A static Holstein distortion of the Hubbard model on the plaquette ladder at n = 1

Spin-½ electrons move on an infinite one-dimensional lattice with sites A, B, C, D, E, F, G and L in each cell. Each cell's bonds, with the far end's cell offset in brackets, are of three types:
  α (in plaquettes): A–B, C–D, E–F, G–L, with t = 1
  β (in plaquettes): A–C, B–D, E–G, F–L, with t = 1
  γ (between plaquettes): B–E, D–G, F–A(1), L–C(1), with t = 0.8
Each site has three bonds.

  H = −Σ_bonds t T_ij + Σ_sites (U/2) q_i²,

with T_ij = Σ_σ (c†_iσ c_jσ + h.c.) and q_i = n_i − 1. Here U = 6. There is n = 1 electron per site, and e is the ground-state energy per site. A static distortion adds u n_i to H on A, D, F and G, and subtracts it on B, C, E and L, at an elastic cost Ku² per site, with |u| ≤ 4. For which K does the minimum of Φ = e(u) + Ku² provably lie at u ≠ 0, and where?

Bounds on e, Φ and |u| are rounded outwards (lower ones down, upper ones up), and the limits on K down; a tiny safety margin can shift even round values. Gaps come from the printed numbers.

Lower bounds come from Anderson's argument. In a symmetry-averaged state equivalent terms have equal means, so one cell of H − μ Σ q_i has the same mean as any cluster operator h with the same total coefficient for each type of term. That mean is at least the lowest level of h over all particle numbers, or the sum of these if several clusters share h. All sites are equivalent. At u ≠ 0 only the symmetries that keep the distortion count, so some types split. The coefficients are optimized on the sites A0 B0 D0 E0 (I) and B0 C0 D0 G0 (II), and then on A0 B0 C0 D0 E0 F0 G0 L0, there with T_ij and S_i·S_j allowed on further pairs (S_i the spin at i), in 5 s a point. Sites are named by position, so B1 is site B of cell 1. Upper bounds are from matrix-product states of bond dimension up to 56. The gap between the two is given relative to the energy 0.478 that the undistorted trial state gains over uncorrelated sites, filled at random so as to minimize just the on-site terms. These have energy 0.

At u = 0, with sites numbered from 1 as listed, the coefficients on four sites round to
  h on I = −2.09 T_12 − 2.09 T_23 − 1.67 T_24 + 0.84 q_1² + 11 q_2² + 0.84 q_3² − 0.15 q_4².
  h on II = −1.91 T_23 − 1.91 T_13 − 1.53 T_34 + 0.77 q_1² + 0.77 q_2² + 10.07 q_3² − 0.14 q_4².
With 0, 1, 2, … electrons the lowest levels are about 12.53, 0.52, −2.32, −2.907, −2.905, −2.907, −2.32, 0.52, 12.53 on I; 11.47, 0.48, −2.12, −2.657, −2.654, −2.657, −2.12, 0.48, 11.47 on II. The proved minima give e ≥ [−2.9066 − 2.6572]/8 ≥ −0.696. A separate certificate, not shown, has less rounded coefficients, and its own minima over all particle numbers give −0.695.

At u = 2, the coefficients on four sites, at μ = 0, round to
  h on I = −2 T_12 − 2 T_23 − 1.6 T_24 + 1.06 q_1² + 1.06 q_3² + 9.07 q_2² + 0.81 q_4² + 0.84 q_1 + 0.84 q_3 − 5.62 q_2 − 0.7 q_4.
  h on II = −2 T_23 − 2 T_13 − 1.6 T_34 + 9.07 q_3² + 0.81 q_4² + 1.06 q_1² + 1.06 q_2² + 5.62 q_3 + 0.7 q_4 − 0.84 q_1 − 0.84 q_2.
The levels are about 16.64, 1.24, −2.51, −3.522, −3.529, −3.33, −1.92, 1.46, 7.36 on I; 7.36, 1.46, −1.92, −3.33, −3.529, −3.522, −2.51, 1.24, 16.64 on II. The proved minima give e ≥ [−3.5288 − 3.5288]/8 ≥ −0.883. A separate certificate with less rounded coefficients gives −0.882.

The table's other lower bounds, including all those on 8 sites, come from separate certificates that are not shown. Unless stated otherwise, what follows uses the better lower bound in each row.
u | lower bound, 4 sites | lower bound, 8 sites | upper bound | gap
0 | −0.695 | −0.512 | −0.478 | 7.1%
0.25 | −0.698 | −0.514 | – | –
0.5 | −0.705 | −0.519 | −0.484 | 7.3%
1 | −0.734 | −0.541 | −0.504 | 7.7%
1.5 | −0.791 | −0.581 | −0.539 | 8.8%
2 | −0.882 | −0.646 | −0.595 | 11%
2.5 | −1.019 | −0.773 | −0.717 | 12%
3 | −1.213 | −0.977 | −0.930 | 9.8%
4 | −1.782 | −1.611 | – | –

The lattice distorts if some trial state has Φ below the lower bound at u = 0:
  u = 0.5: −0.484 is too high
  u = 1: −0.504 is too high
  u = 1.5: (−0.512 + 0.539)/1.5² proves it for K < 0.012
  u = 2: (−0.512 + 0.595)/2² proves it for K < 0.020
  u = 2.5: (−0.512 + 0.717)/2.5² proves it for K < 0.032
  u = 3: (−0.512 + 0.930)/3² proves it for K < 0.046
So u ≠ 0 for every K < 0.046. The bound from four sites would reach K < 0.026. If the trial energy at u = 0 were exact, the limit would be 0.050.

A symmetry reverses u, and e is concave in u since H is linear in it. So between grid points e lies above the chords of the lower bounds. At K = 0.037 the best trial state has Φ ≤ −0.930 + 0.037 × 3² ≤ −0.597.
range of u | slope of the chord | Φ is at least | verdict
0 to 0.25 | −0.008 | −0.513 | excluded
0.25 to 0.5 | −0.02 | −0.512 | excluded
0.5 to 1 | −0.044 | −0.511 | excluded
1 to 1.5 | −0.08 | −0.505 | excluded
1.5 to 2 | −0.13 | −0.501 | excluded
2 to 2.5 | −0.254 | −0.542 | excluded
2.5 to 3 | −0.408 | −0.644 | possible
3 to 4 | −0.634 | −1.019 | possible
Solving for the crossings, and rounding outwards, leaves 2.75 ≤ |u| ≤ 4.

At K = 0.026, u = 3 gives Φ ≤ −0.696, which leaves 2.81 ≤ |u| ≤ 4. At K = 0.07, u = 0 gives Φ ≤ −0.478, which leaves |u| ≤ 0.93 or 3.84 ≤ |u| ≤ 4. At K = 0.2, u = 0 gives Φ ≤ −0.478, which leaves |u| ≤ 0.45.